Three to six bosons with a Yukawa potential in two dimensions: energy bounds

N bosons move in the two-dimensional continuum at zero total momentum, with H = Σpᵢ²/2m + Σv(rᵢⱼ) and
v(r) = −1.6 exp(−r)/r.
Units are ħ = m = 1. Bound the ground-state energy E for N = 3 to 6, and decide which clusters are stable.

Bounds and ranges are rounded outwards (lower ends down, upper ends up), with pair levels and h's gap to the continuum rounded down, and ⟨h⟩ and its terms up. Percentages come from the printed numbers, and those after ≤ are rounded up.

Pair bounds. E is at least the number of pairs times the lowest level of h = −a∇² + v. Dropping each pair's overall motion gives a = 1/(N − 1); the Hall–Post identity Σ(pᵢ − pⱼ)² = NΣpᵢ² − (Σpᵢ)² drops nothing and gives a = 2/N. From above, exp(−Σrᵢⱼ²/2Ns) gives each pair ⟨h⟩ = a/2s + ⟨v⟩. Percentages are gaps to the best upper bound, relative to its size.

N = 3. With a = 0.5, E ≥ 3 × (−3.739) = −11.217 (65%); with a ≈ 0.6667, E ≥ 3 × (−2.521) = −7.563 (11%, 0.02 s). At s = 0.121, E ≤ 3 × (2.755 − 4.458) = −5.109; a function of Σrᵢⱼ² reaches −6.277.

N = 4. With a ≈ 0.3333, E ≥ 6 × (−6.24) = −37.44 (93%); with a = 0.5, E ≥ 6 × (−3.74) = −22.44 (16%, 0.01 s). At s = 0.0654, E ≤ 6 × (3.823 − 6.466) = −15.858; a function of Σrᵢⱼ² reaches −17.933.

N = 5. With a = 0.25, E ≥ 10 × (−8.76) = −87.60 (107%); with a = 0.4, E ≥ 10 × (−4.98) = −49.80 (18%, 0.02 s). At s = 0.0412, E ≤ 10 × (4.855 − 8.462) = −36.070; a function of Σrᵢⱼ² reaches −39.304.

N = 6. With a = 0.2, E ≥ 15 × (−11.30) = −169.50 (116%); with a ≈ 0.3333, E ≥ 15 × (−6.24) = −93.60 (19%, 0.01 s). At s = 0.0283, E ≤ 15 × (5.890 − 10.474) = −68.760; a function of Σrᵢⱼ² reaches −73.404.

Upper bounds from sums of K Gaussians exp(−Σcᵢⱼrᵢⱼ²), symmetrized as needed:
system | K | E ≤ | gap to the best lower bound | time
N = 3 | 1 | −5.110 | 36% | 0.02 s
N = 3 | 4 | −6.734 | 12% | 0.1 s
N = 3 | 12 | −6.799 | 11% | 0.2 s
N = 3 | 32 | −6.801 | 11% | 2.5 s
N = 4 | 1 | −15.86 | 34% | 0.02 s
N = 4 | 4 | −19.31 | 16% | 0.4 s
N = 4 | 10 | −19.40 | 16% | 1.9 s
N = 4 | 24 | −19.40 | 16% | 11 s
N = 5 | 1 | −36.08 | 32% | 0.04 s
N = 5 | 2 | −41.70 | 19% | 0.7 s
N = 5 | 6 | −42.23 | 18% | 5.1 s
N = 5 | 14 | −42.26 | 18% | 38 s
N = 6 | 1 | −68.78 | 32% | 0.2 s
N = 6 | 2 | −77.74 | 20% | 9.5 s
N = 6 | 4 | −78.32 | 19% | 30 s
N = 6 | 7 | −78.46 | 19% | 119 s
Temple's inequality is not used, as it needs ⟨H²⟩, which for this potential and these states diverges.

Uncertified moments, in h's lowest level / in the last trial state:
N | ⟨T⟩ | rms r | R: probability of r < R
3 | 10.80 / 10.03 | 0.5383 / 0.5220 | 0.11: 0.094 / 0.080; 0.36: 0.495 / 0.478; 1: 0.941 / 0.952
4 | 29.56 / 26.51 | 0.3952 / 0.3786 | 0.084: 0.099 / 0.078; 0.27: 0.503 / 0.477; 0.77: 0.951 / 0.967
5 | 62.38 / 54.83 | 0.3128 / 0.2977 | 0.067: 0.099 / 0.074; 0.21: 0.493 / 0.459; 0.61: 0.951 / 0.970
6 | 113.1 / 98.07 | 0.2591 / 0.2455 | 0.056: 0.100 / 0.072; 0.18: 0.510 / 0.475; 0.5: 0.949 / 0.971
Dividing ⟨h⟩'s excess by h's even-parity gap bounds the chance that a pair is outside that level: (−2.2670 + 2.521)/2.520 ≤ 11% for N = 3, (−3.233 + 3.74)/3.73 ≤ 14% for N = 4, (−4.226 + 4.98)/4.96 ≤ 16% for N = 5 and (−5.230 + 6.24)/6.19 ≤ 17% for N = 6.

Results. Two particles have energy in [−1.3532, −1.3531]. For N = 3, −7.563 ≤ E ≤ −6.801: it is 5.44 to 6.21 below its lowest break-up threshold. For N = 4, −22.44 ≤ E ≤ −19.40: it is 11.8 to 15.7 below its lowest break-up threshold. For N = 5, −49.80 ≤ E ≤ −42.26: it is 19 to 31 below its lowest break-up threshold. For N = 6, −93.60 ≤ E ≤ −78.46: it is 28 to 52 below its lowest break-up threshold.